Closed-walk bounds for the Kitaev model on a bond-depleted checkerboard lattice, K = (3, 2)

Spins 1/2, with their three Pauli matrices Γ, sit on an infinite checkerboard lattice with 1/2 of its bonds removed. Its 2D cell has two sites (A1, A2), and A1(0,1) is A1 shifted by (0,1) cells. Each cell's three bonds form two symmetry classes:
class 1, K₁ = 3: A1–A2 (making dimers)
class 2, K₂ = 2: A1–A1(0,1), A2–A2(1,0) (making chains)
A site uses a different Γ for each of its bonds in H = Σ K ΓᵢΓⱼ. Bound the ground-state energy per site, e, without assuming a flux sector.

Bounds are rounded outwards (lower ones down, upper ones up), and any percentage after “over” down. Gaps come from the printed bounds.

Kitaev's mapping turns H into free Majorana fermions with conserved bond signs uᵢⱼ = −uⱼᵢ = ±1. For the best signs, e = −⟨|ε|⟩/2, averaged over the eigenvalues ε of Mᵢⱼ = iKuᵢⱼ. Row sums show |ε| ≤ 7. The moments μₙ = ⟨εⁿ⟩ count closed walks, and odd loops cancel against their reverses. Let w₁, w₂, w₃, w₄ be the mean product of iu around these loops, from −1 (π flux) to 1:
w₁: A1–A2–A2(1,0)–A1(1,0)–A1(1,1)–A2(1,1)–A2(0,1)–A1(0,1), one octagon a cell
w₂: A1–A2–A2(1,0)–A1(1,0)–A1(1,1)–A1(1,2)–A2(1,2)–A2(0,2)–A1(0,2)–A1(0,1), two decagons a cell
w₃: A1–A2–A2(1,0)–A1(1,0)–A1(1,1)–A1(1,2)–A1(1,3)–A2(1,3)–A2(0,3)–A1(0,3)–A1(0,2)–A1(0,1), two dodecagons a cell
w₄: A1–A2–A2(1,0)–A2(2,0)–A1(2,0)–A1(2,1)–A1(2,2)–A2(2,2)–A2(1,2)–A2(0,2)–A1(0,2)–A1(0,1), one dodecagon a cell
With ΣK² = 17 at A1,
  μ₂ = 17
  μ₄ = 465
  μ₆ = 14753
  μ₈ = 503713 + 10368w₁
  μ₁₀ = 17979057 + 1088640w₁ + 103680w₂
  μ₁₂ = 661277553 + 76298112w₁ + 13685760w₂ + 497664w₃ + 248832w₄

Cauchy–Schwarz gives e ≥ −√μ₂/2 ≥ −2.0616. An even polynomial that touches t = |ε| from above at 5/2 and 6 uses more:
  314100 + 76981t² − 1592t⁴ + 16t⁶ − 294780t = (2t − 5)²(t − 6)²(349 + 68t + 4t²) ≥ 0.
Averaging gives 294780⟨|ε|⟩ ≤ 1118545 for any flux. So e ≥ −223709/117912 > −1.8973.

For a trial sector, take u = 1 along each bond as listed, but −1 on A2(0,1)–A2(1,1), repeated by (1,1) and (1,−1). Then w₁ = −1, w₂ = 1, w₃ = −1 and w₄ = 1, and this sector has μ₄ = 465 and μ₆ = 14753. Hölder's inequality gives e ≤ −√(μ₂³/μ₄)/2 ≤ −1.6252, and polynomials under |ε| of degree 8, 12, 16 and 60 give −1.8047, −1.8657, −1.8773 and −1.8823. An uncertified band sum is −1.8823.

Any even polynomial above |ε| on [0, 7] bounds e from below once every loop is given its worst flux. A linear program picks one of each degree, and Sturm's theorem checks it. The last two columns describe the uncertified optimum, and like the gap they use the loop relations.
degree | loop types | e ≥ | with loop relations | relative gap to −1.8823 | touches at t | w₁, w₂, w₃, w₄
2 | 0 | −2.0616 | −2.0616 | 9.5% | 4.1 | –
4 | 0 | −1.9603 | −1.9603 | 4.1% | 3.4, 7.0 | –
6 | 0 | −1.8955 | −1.8955 | 0.70% | 2.4, 5.7 | –
8 | 1 | −1.8889 | −1.8889 | 0.35% | 2.3, 5.5, 7.0 | −1
10 | 2 | −1.8846 | −1.8846 | 0.12% | 2.2, 4.9, 6.1 | −1, 1
12 | 4 | −1.8842 | −1.8838 | 0.080% | 2.1, 4.6, 5.9, 7.0 | −1, 1, −1, 1
14 | 11 | −1.8842 | −1.8830 | 0.037% | 2.1, 3.8, 5.4, 6.2 | −1, 1, −1, 1
16 | 26 | −1.8842 | −1.8828 | 0.027% | 2.1, 3.5, 5.3, 6.1, 7.0 | −1, 1, −1, 1
18 | 70 | −1.8842 | −1.8826 | 0.016% | 2.0, 2.9, 4.8, 5.7, 6.3 | −1, 1, −1, 1
Two loops of type 2 merge into one of type 4, whose sign is their product. That relation requires 2w₂ − w₄ ≤ 1. Without the relations, the optimum at degree 12 has w₂ = 1 and w₄ = −1, which makes the left side 3.

The best lower bound is the table's entry for degree 18 with loop relations, from a separate polynomial that isn't printed. So −1.8826 ≤ e ≤ −1.8823. At degree 18 with the loop relations, w₁ ≥ −0.98 would force e ≥ −1.8822, so over 99% of those octagons have π flux; and w₂ ≤ 0.97 would force e ≥ −1.8821, so over 98% of those decagons have zero flux; and w₃ ≥ −0.96 would force e ≥ −1.8822, so over 98% of those dodecagons have π flux. Only w₁, w₂ and w₃ were tested in this way.